Intermediate Hamiltonians for a harmonic trap with a Gaussian plug

In the continuum in three dimensions, H = −½∇² + V(r) (ħ = 1, unit mass), with V(r) = r²/2 + 5e^(−2r²). Bound the lowest level E with ℓ = 0 and with ℓ = 1, by splitting off a solvable harmonic Hamiltonian H₀ and projecting the rest on N functions. Errors, in brackets, are relative to the kinetic energy.

Bounds are rounded outwards (lower ones down, upper ones up). Errors come from the printed numbers.

Write H = H₀ + W with W > 0. By Cauchy–Schwarz, W ≥ Σ|i⟩(B⁻¹)ᵢⱼ⟨j| for any N functions, where Bᵢⱼ = ⟨i|1/W|j⟩. Bazley takes H₀'s lowest eigenstates, so the levels are bounded below by those of an N×N matrix, but capped at the first level of H₀ that is left out. Ritz's upper bound uses ⟨i|W|j⟩ in place of B⁻¹. Integrals and eigenvalues are enclosed in interval arithmetic, and errors are measured from the middle of a validated node count's interval. The tables give that matrix's lowest eigenvalue, the cap, and the resulting bounds.

For ℓ = 0, 2.1302275 < E < 2.1302276, with a kinetic energy near 0.570, and the next level is between 4.16226 and 4.16227, with a kinetic energy near 1.56. The base potential 0.5r² − 0.25 leaves W = 0.25 + 5e^(−2r²). H₀'s levels begin 5/4, 3.25 and 5.25, and its first two reduced radial functions are r e^(−r²/2) and (1 − 2r²/3)r e^(−r²/2). In the first, ⟨1/W⟩ ≈ 1.777959, whose inverse 0.562443 replaces ⟨W⟩ = 1/4 + 5√3/9 ≈ 1.21225. For N = 2, with normalized functions, B ≈ [[1.777959, −1.191813], [−1.191813, 2.871566]] and B⁻¹ ≈ [[0.779235, 0.323413], [0.323413, 0.482471]].
N | matrix's lowest | cap | lower | Ritz | lower, next level
1 | 1.8124 | 3.25 | 1.812 (56%) | 2.463 (58%) | 3.25 (58%)
2 | 1.9699 | 5.25 | 1.969 (28%) | 2.166 (6.3%) | 3.79 (24%)
3 | 2.0653 | 7.25 | 2.065 (11%) | 2.1377 (1.3%) | 3.94 (14%)
4 | 2.1074 | 9.25 | 2.107 (4.1%) | 2.1318 (0.28%) | 4.05 (7.2%)
6 | 2.12830 | 53/4 | 2.1283 (0.34%) | 2.130283 (0.0097%) | 4.141 (1.4%)

Lowering the base to 0.5r² − 3.2 makes W more nearly constant, but lowers the caps. In its lowest state, ⟨1/W⟩ ≈ 0.254942, whose inverse 3.92246 replaces ⟨W⟩ = 3.2 + 5√3/9 ≈ 4.16225. For N = 2, with normalized functions, B ≈ [[0.25494177, −0.042518326], [−0.042518326, 0.27335665]] and B⁻¹ ≈ [[4.026926, 0.6263544], [0.6263544, 3.755649]].
N | matrix's lowest | cap | lower | Ritz | lower, next level
1 | 2.2225 | 0.3 | 0.30 (321%) | 2.463 (58%) | 0.30 (248%)
2 | 2.12384 | 2.3 | 2.1238 (1.1%) | 2.166 (6.3%) | 2.30 (119%)
3 | 2.12501 | 4.3 | 2.1250 (0.92%) | 2.1377 (1.3%) | 4.150 (0.79%)
4 | 2.12821 | 6.3 | 2.1282 (0.36%) | 2.1318 (0.28%) | 4.152 (0.66%)
6 | 2.130052 | 10.3 | 2.13005 (0.031%) | 2.130283 (0.0097%) | 4.1601 (0.14%)
The cap sets the lower bound on E at N = 1.
The lowered base gives the better lower bound on E at N = 2, 3, 4 and 6.

For ℓ = 1, 2.745741 < E < 2.745742, with a kinetic energy near 1.09, and the next level is between 4.82772 and 4.82773, with a kinetic energy near 2.08. With the base 0.5r² − 0.25, H₀'s levels begin 9/4, 4.25 and 6.25, and its first two reduced radial functions are r²e^(−r²/2) and (1 − 2r²/5)r²e^(−r²/2). In the first, ⟨1/W⟩ ≈ 2.75107, whose inverse 0.363495 replaces ⟨W⟩ = 1/4 + 5√3/27 ≈ 0.570750. For N = 2, with normalized functions, B ≈ [[2.75107, −0.999383], [−0.999383, 2.99696]] and B⁻¹ ≈ [[0.413597, 0.137920], [0.137920, 0.379663]].
N | matrix's lowest | cap | lower | Ritz | lower, next level
1 | 2.613 | 4.25 | 2.61 (12%) | 2.821 (6.9%) | 4.25 (28%)
2 | 2.65397 | 6.25 | 2.653 (8.5%) | 2.767 (2.0%) | 4.63 (9.5%)
3 | 2.6905 | 8.25 | 2.690 (5.1%) | 2.7534 (0.70%) | 4.69 (6.6%)
4 | 2.7158 | 41/4 | 2.715 (2.8%) | 2.7486 (0.26%) | 4.739 (4.3%)
6 | 2.73885 | 57/4 | 2.7388 (0.64%) | 2.74609 (0.032%) | 4.798 (1.4%)

Lowering the base to 0.5r² − 3.2 makes W more nearly constant, but lowers the caps. In its lowest state, ⟨1/W⟩ ≈ 0.289658, whose inverse 3.45235 replaces ⟨W⟩ = 3.2 + 5√3/27 ≈ 3.52075. For N = 2, with normalized functions, B ≈ [[0.289658, −0.0226248], [−0.0226248, 0.287340]] and B⁻¹ ≈ [[3.47371, 0.273516], [0.273516, 3.50173]].
N | matrix's lowest | cap | lower | Ritz | lower, next level
1 | 2.75235 | 1.3 | 1.30 (133%) | 2.821 (6.9%) | 1.30 (170%)
2 | 2.73747 | 3.3 | 2.7374 (0.77%) | 2.767 (2.0%) | 3.30 (73%)
3 | 2.73913 | 5.3 | 2.7391 (0.61%) | 2.7534 (0.70%) | 4.814 (0.66%)
4 | 2.74193 | 7.3 | 2.7419 (0.35%) | 2.7486 (0.26%) | 4.816 (0.56%)
6 | 2.744892 | 11.3 | 2.74489 (0.078%) | 2.74609 (0.032%) | 4.8237 (0.19%)
The cap sets the lower bound on E at N = 1.
The lowered base gives the better lower bound on E at N = 2, 3, 4 and 6.